Weighted cluster bounds for the ionic t–V model on a two-dimensional net with 12-rings and four sites per cell at n = 1/2

Spinless fermions move on an infinite two-dimensional lattice with sites A, B, C and D in each cell. Each cell's bonds, with the far end's cell offset in brackets, are of three types:
  α: A–B
  β: A–C, A–C(1,0)
  γ: B–D, D–B(1,1)
Coordination numbers are 3 for A and B, and 2 for C and D.

  H = Σ_bonds [−t T_ij + V q_i q_j] + Σ_sites ε q_i,

with T_ij = c†_i c_j + h.c. and q_i = n_i − ½. Here t = 1 and V = 0.5; ε = −0.5 on A and D; ε = 0.5 on B and C. There are n = 1/2 fermions per site, or 2 per cell, and e is the ground-state energy per site. How well do clusters of 2 to 14 sites bound e from below?

Bounds are rounded outwards (lower ones down, upper ones up), and levels are rounded down unless marked “about”. Unless stated otherwise, gaps and percentages come from the printed numbers.

Single bonds. Sharing each site's terms equally among its bonds writes H as a sum of two-site operators h.
  α, 1 per cell (1 = A, 2 = B): h = −T_12 + 0.5 q_1 q_2 − (1/6) q_1 + (1/6) q_2. With N = 0 to 2 fermions the lowest levels are 0.125, −0.125 − (1/6)√37 ≥ −1.1388 and 0.125.
  β, 2 per cell (1 = A, 2 = C): h = −T_12 + 0.5 q_1 q_2 − (1/6) q_1 + 0.25 q_2. The levels are 1/12, −0.125 − (1/24)√601 ≥ −1.1465 and 1/6.
  γ, 2 per cell (1 = B, 2 = D): h = −T_12 + 0.5 q_1 q_2 + (1/6) q_1 − 0.25 q_2. The levels are 1/6, −0.125 − (1/24)√601 ≥ −1.1465 and 1/12.
The minima add, so e ≥ [−1.1388 + 2 × (−1.1465) + 2 × (−1.1465)]/4 = −1.4312.

Upper bounds come from trial states. Uncorrelated sites, filled at random so as to minimize just the on-site terms, have energy −0.40625. A Hartree–Fock state with about equal densities on equivalent sites gives e ≤ −0.8322. Separate strips holding 14/15 of the bonds, in matrix-product states of bond dimension 50, give e ≤ −0.8089. A gap is the distance from a lower bound to −0.8322, relative to the energy −0.40625 + 0.8322 ≈ 0.4260 gained over the uncorrelated sites.

Anderson's clusters. Averaging a ground state over the lattice's symmetries keeps its energy and gives equivalent terms equal means. So if a cluster operator h has the same total coefficient, for each type of term, as one cell of H − μ Σ q_i, then 4e = ⟨h⟩, which is at least the lowest level λ of h over all sectors of particle number. Each bound has its own best μ, and a cluster's means refer to a mixture of the lowest states of h with the right density. Several clusters (I, II, …) may share h, and then their λ add. In equal sharing, each of them counts once for every symmetric copy that it has per cell. The table gives the lower bound on e when each total is shared equally, and when the shares are optimized. Sites are named by position, so B10 is site B of cell (1,0).
row | sites | shape | bonds | largest sector | equal weights | optimized | gap | seconds
(a) | A00 B00 C00; A00 B00 D00 | path; path | 1α 1β; 1α 1γ | 3 | −1.2399 | −1.1852 | 83% | <0.1
(b) | A00 B00 C00; B00 D00 B11 | path; path | 1α 1β; 2γ | 3 | −1.0497 | −1.0446 | 50% | <0.1
(c) | A00 B00 C00 D00 | path | 1α 1β 1γ | 6 | −1.1852 | −1.1852 | 83% | <0.1
(d) | A00 B00 C00 D00 C10 | tree | 1α 2β 1γ | 10 | −1.0257 | −1.0257 | 45% | <0.1
(e) | D00 A11 B11 C11 D11 C21 | tree | 1α 2β 2γ | 20 | −0.9181 | −0.9181 | 20% | <0.1
(f) | A00 B00 C00 D00 C10 A11 B11 | tree | 2α 2β 2γ | 35 | −0.9541 | −0.8855 | 13% | 0.1
(g) | B00 D00 A11 B11 C11 D11 C21 | tree | 1α 2β 3γ | 35 | −0.9038 | −0.8748 | 10% | <0.1
(h) | A00 B00 D00 A11 B11 C11 D11 C21 | tree | 2α 2β 3γ | 70 | −0.9648 | −0.8748 | 10% | 0.2
(i) | B00 D00 A01 A11 B11 C11 D11 C21 | tree | 1α 3β 3γ | 70 | −0.9519 | −0.8738 | 9.8% | 0.2
(j) | A00 B00 C00 D00 C10 A11 B11 C11 C21 | tree | 2α 4β 2γ | 126 | −0.8818 | −0.8818 | 12% | <0.1
(k) | B00 D00 A01 A11 B11 C11 D11 A21 C21 | tree | 1α 4β 3γ | 126 | −0.9344 | −0.8606 | 6.7% | 0.2
(l) | A00 B00 C00 D00 C10 A11 B11 C11 D11 C21 | tree | 2α 4β 3γ | 252 | −0.8980 | −0.8728 | 9.5% | 0.4
(m) | B00 D00 A01 A11 B11 C11 D11 A21 C21 B22 | tree | 1α 4β 4γ | 252 | −0.9729 | −0.8555 | 5.5% | 0.3
(n) | A00 B00 D00 A10 B10 C10 D10 A11 B11 A21 B21 C21 | 12-ring | 4α 4β 4γ | 924 | −0.9506 | −0.9506 | 28% | 0.2
(o) | B00 D00 A01 B01 C01 A11 B11 C11 D11 A21 C21 B22 | tree | 2α 5β 4γ | 924 | −0.9119 | −0.8498 | 4.1% | 1
(p) | A00 B00 C00 D00 A10 B10 C10 D10 A11 B11 C11 A21 B21 C21 | 12-ring, two dangling sites | 4α 6β 4γ | 3432 | −0.9101 | −0.8813 | 12% | 5
(q) | B00 D00 B10 D10 A11 B11 C11 D11 A21 B21 C21 D21 B22 C31 | tree | 2α 4β 7γ | 3432 | −0.8811 | −0.8508 | 4.4% | 7
With equal weights (c), (f), (h), (i), (k), (l), (m), (n), (o) and (p) each lose to some smaller cluster. Optimized, (g) with 7 sites beats every equal-weight row. At equal size, optimized (o) beats (n) and (q) beats (p) despite having fewer bonds.

Number the sites as listed, from 1. Row (a) has bonds α 12, β 13 in I and α 12, γ 23 in II. Its optimized weights, at μ = 0, round to
  h on I = −0.5 T_12 − 2 T_13 + 0.25 q_1 q_2 + q_1 q_3 − 0.56 q_1 − 0.06 q_2 + 0.5 q_3.
  h on II = −0.5 T_12 − 2 T_23 + 0.25 q_1 q_2 + q_2 q_3 + 0.06 q_1 + 0.56 q_2 − 0.5 q_3.
With 0, 1, 2, … fermions the lowest levels are about 0.37, −2.369, −2.372, 0.25 on I; 0.25, −2.372, −2.369, 0.37 on II. The proved minima give e ≥ [−2.3722 − 2.3722]/4 = −1.1861. A separate certificate, not shown, has less rounded coefficients, and its own minima over all particle numbers give −1.1852.

Row (b) has bonds α 12, β 13 in I and γ 12 23 in II. Its optimized weights, at μ = 0.72, round to
  h on I = −T_12 − 2 T_13 + 0.5 q_1 q_2 + q_1 q_3 − 1.22 q_1 − 0.03 q_2 − 0.22 q_3.
  h on II = −2(T_12 + T_23)/2 + (q_1 q_2 + q_2 q_3)/2 − 0.19(q_1 + q_3)/2 − 1.22 q_2.
The levels are about 1.11, −2.528, −2.525, −0.36 on I; 0.95, −1.650, −1.653, −0.46 on II. The proved minima give e ≥ [−2.5284 − 1.6529]/4 ≥ −1.0454. A separate certificate with less rounded coefficients gives −1.0446.

Row (k) has bonds α 45, β 36 46 49 89, γ 12 25 57. In its certificate, at μ = −0.43, h is the sum over rows of the coefficient times the average of the operators.
operators | equal share | mean at equal shares (uncertified) | optimized coefficient, rounded
T_ij on β bonds, total −2:
  T_36, T_89 | 1/2 | 0.78 | −0.6
  T_46, T_49 | 1/2 | 0.38 | −1.4
T_ij on γ bonds, total −2:
  T_12 | 1/3 | 0.85 | −0.03
  T_25 | 1/3 | 0.35 | −1.07
  T_57 | 1/3 | 0.58 | −0.9
q_i q_j on β bonds, total 1:
  q_3 q_6, q_8 q_9 | 1/2 | −0.21 | 0.33
  q_4 q_6, q_4 q_9 | 1/2 | −0.08 | 0.67
q_i q_j on γ bonds, total 1:
  q_1 q_2 | 1/3 | −0.22 | 0.26
  q_2 q_5 | 1/3 | −0.07 | 0.27
  q_5 q_7 | 1/3 | −0.12 | 0.47
q_i on A, total −0.07:
  q_3, q_8 | 2/3 | 0.24 | 0.16
  q_4 | 1/3 | 0.17 | −0.23
q_i on B, total 0.93:
  q_1 | 1/2 | −0.22 | −0.11
  q_5 | 1/2 | −0.15 | 1.04
q_i on D, total −0.07:
  q_2 | 1/2 | 0.18 | −0.15
  q_7 | 1/2 | 0.20 | 0.08
The terms that leave no choice add −T_45 + 0.5 q_4 q_5 + 0.93(q_6 + q_9)/2.
The levels are about −0.24, −2.26, −3.15, −3.30, −3.444, −3.444, −3.442, −2.68, −1.39, 1.48. The proved minimum gives e ≥ −3.4442/4 ≥ −0.8611. A separate certificate with less rounded coefficients gives −0.8606. Equal weights let ⟨T_12⟩ exceed ⟨T_25⟩ by 0.50, and the optimum brings both to about 0.59.

Reweighting (k) gains 0.0738, or 72% of its gap at equal weights. By the unrounded bounds of separate runs, reweighting only q_i q_j gives 81% of that gain, only T_ij gives 57% and only q_i gives 5%. Reweighting all but q_i q_j gives over 99%, all but T_ij gives 93% and all but q_i gives 88%.

The gap 0.0284 of (k) splits among the terms of H by the difference of their uncertified means:
term | coefficient per site | mean in the bound | in the best trial state | part of the gap
T_ij on α bonds | −0.25 | 0.37779 | 0.38595 | −0.0020
T_ij on β bonds | −0.5 | 0.56175 | 0.51949 | 0.0211
T_ij on γ bonds | −0.5 | 0.58940 | 0.51949 | 0.0350
q_i q_j on α bonds | 0.125 | −0.08150 | −0.09615 | −0.0018
q_i q_j on β bonds | 0.25 | −0.13539 | −0.13925 | −0.0010
q_i q_j on γ bonds | 0.25 | −0.14054 | −0.13925 | 0.0003
q_i on A | −0.125 | 0.20008 | 0.24271 | −0.0053
q_i on B | 0.125 | −0.19273 | −0.24271 | −0.0062
q_i on C | 0.125 | −0.25277 | −0.29577 | −0.0054
q_i on D | −0.125 | 0.24542 | 0.29577 | −0.0063

Result: −0.8498 ≤ e ≤ −0.8322, a gap of 4.1%. The lower bound comes from row (o), by a separate certificate that is not shown.